49 particles with the Coulomb repulsion 1/r in a periodic 2D cell

49 identical classical particles lie in a periodic cell of area 49, which is a 60° rhombus. They and their images interact by v(r) = 1/r, in a uniform neutralizing background. Enclose e₀, the least value of the energy per particle e.

Bounds, including the one on the difference from the infinite crystal, are rounded outwards (lower ones down, upper ones up) after allowing for numerical error, which can move even a round value. Gaps come from the printed bounds.

The edges are 7.522, 7.522, and the wave exp(2πik·x) with indices (n₁ n₂) has k² = q/42.435, where q = n₁² + n₂² − n₁n₂. Take Ewald's split v = s + w with s = erfc(√π r)/r, and let a hat denote the Fourier transform. Then e = b + ½ Σ s(r) + ½ Σ m ŵ(k). The first sum is over a particle's partners and images, averaged over particles, and the second over k ≠ 0, with m = |Σ exp(2πik·x)|²/2401. The constant is b = [−ŝ(0) − w(0)]/2 = −2. Both sums are nonnegative, so e₀ ≥ −2.0001.

A Bravais lattice fits if its reciprocal basis has integer indices with determinant ±49. The best found are:
basis | q | first three r (partners) | ½ Σ s | ½ Σ m ŵ | e, at most
(3 8) (8 5) | 49, 49 | 1.075 (6), 1.861 (6), 2.149 (6) | 0.01974211 | 0.01974211 | −1.96051578
(1 7) (7 0) | 43, 49 | 1.007 (2), 1.075 (2), 1.159 (2) | 0.02131 | 0.02131 | −1.95738
(5 7) (7 0) | 39, 49 | 0.959 (2), 1.075 (2), 1.257 (2) | 0.0249 | 0.0249 | −1.9502
(4 7) (7 0) | 37, 49 | 0.934 (2), 1.075 (2), 1.364 (2) | 0.0278 | 0.0278 | −1.9444
None of 304 numerical descents beats the first.

Following Delsarte and Yudin, move a function g(x) = Σ g_k cos(2πk·x)/49 from the first sum to the second. Both stay nonnegative if g lies below s summed over images and g_k ≥ −ŵ(k), and the bound rises by [g₀ − g(0)]/2. Linear programs find g, and Taylor bounds on boxes prove the inequality. Gaps are relative to the 0.0395 between b and the upper bound. Unused waves have g_k = 0, so their ½ Σ m ŵ is dropped, which is listed for the best trial on the same scale. The relaxed (dual) optimum can give an unused wave an impossible m ≤ −0.002, and the first with k² < 5.5 is named.
q up to | waves | lower bound | gap | dropped | violated | seconds
13 | 54 | −1.9956 | 89% | 50% | m(4 4) = −0.37 | 0.2
28 | 108 | −1.9843 | 60% | 50% | m(6 5) = −0.29 | 0.2
43 | 162 | −1.9808 | 51% | 50% | m(9 6) = −0.064 | 0.2
93 | 348 | −1.960868 | 0.89% | under 0.1% | m(11 8) = −0.17 | 0.5 (second of two passes)
139 | 510 | −1.96052096 | 0.013% | under 0.1% | m(17 11) = −0.0024 | 1.2 (second of two passes)
211 | 768 | −1.96051649 | 0.0018% | under 0.1% | – | 3.0
So −1.96051649 ≤ e₀ ≤ −1.96051578. The smallest gaps also reflect the solver's tolerance, which tightens from row to row.

Some waves of the best certificate, with m averaged over those related by symmetry (uncertified; 0 means zero within the solvers' tolerance):
indices | number | q | k | ŵ | ŵ + g_k | m, relaxed | m, trial
(1 1) | 6 | 1 | 0.154 | 4.56 | 4.60 | 0 | 0
(2 1) | 6 | 3 | 0.266 | 1.90 | 1.92 | 0 | 0
(2 2) | 6 | 4 | 0.307 | 1.44 | 1.46 | 0 | 0
(5 5) | 6 | 25 | 0.768 | 0.0708 | 0.0483 | 0 | 0
(6 3) | 6 | 27 | 0.798 | 0.0571 | 0.0351 | 0 | 0
(6 4) | 12 | 28 | 0.812 | 0.0514 | 0.0299 | 0 | 0
(6 5) | 12 | 31 | 0.855 | 0.0376 | 0.0179 | 0 | 0
(6 6) | 6 | 36 | 0.921 | 0.0228 | 0.00668 | 0 | 0
(7 4) | 12 | 37 | 0.934 | 0.0206 | 0.00530 | 0 | 0
(7 5) | 12 | 39 | 0.959 | 0.0170 | 0.0032 | 0 | 0
(7 6) | 12 | 43 | 1.007 | 0.0116 | 0.00079 | 0 | 0
(8 4) | 6 | 48 | 1.064 | 0.00722 | 3.0×10⁻⁸ | 0 | 0
(7 7) | 6 | 49 | 1.075 | 0.00658 | 0 | 0.99 | 0
(8 5) | 12 | 49 | 1.075 | 0.00658 | 0 | 0.0028 | 0.50
(8 6) | 12 | 52 | 1.107 | 0.00499 | 8.6×10⁻⁸ | 0 | 0
(8 7) | 12 | 57 | 1.159 | 0.00317 | 0.00053 | 0 | 0
(9 5) | 12 | 61 | 1.199 | 0.00221 | 0.00091 | 0 | 0
(9 6) | 12 | 63 | 1.218 | 0.00185 | 0.0012 | 0 | 0
(8 8) | 6 | 64 | 1.228 | 0.00169 | 0.0012 | 0 | 0
(9 7) | 12 | 67 | 1.257 | 0.00130 | 0.0014 | 0 | 0

The infinite triangular crystal has e = −1.960515789. The trial matches that, and nothing in this cell is more than 7.1×10⁻⁷ lower.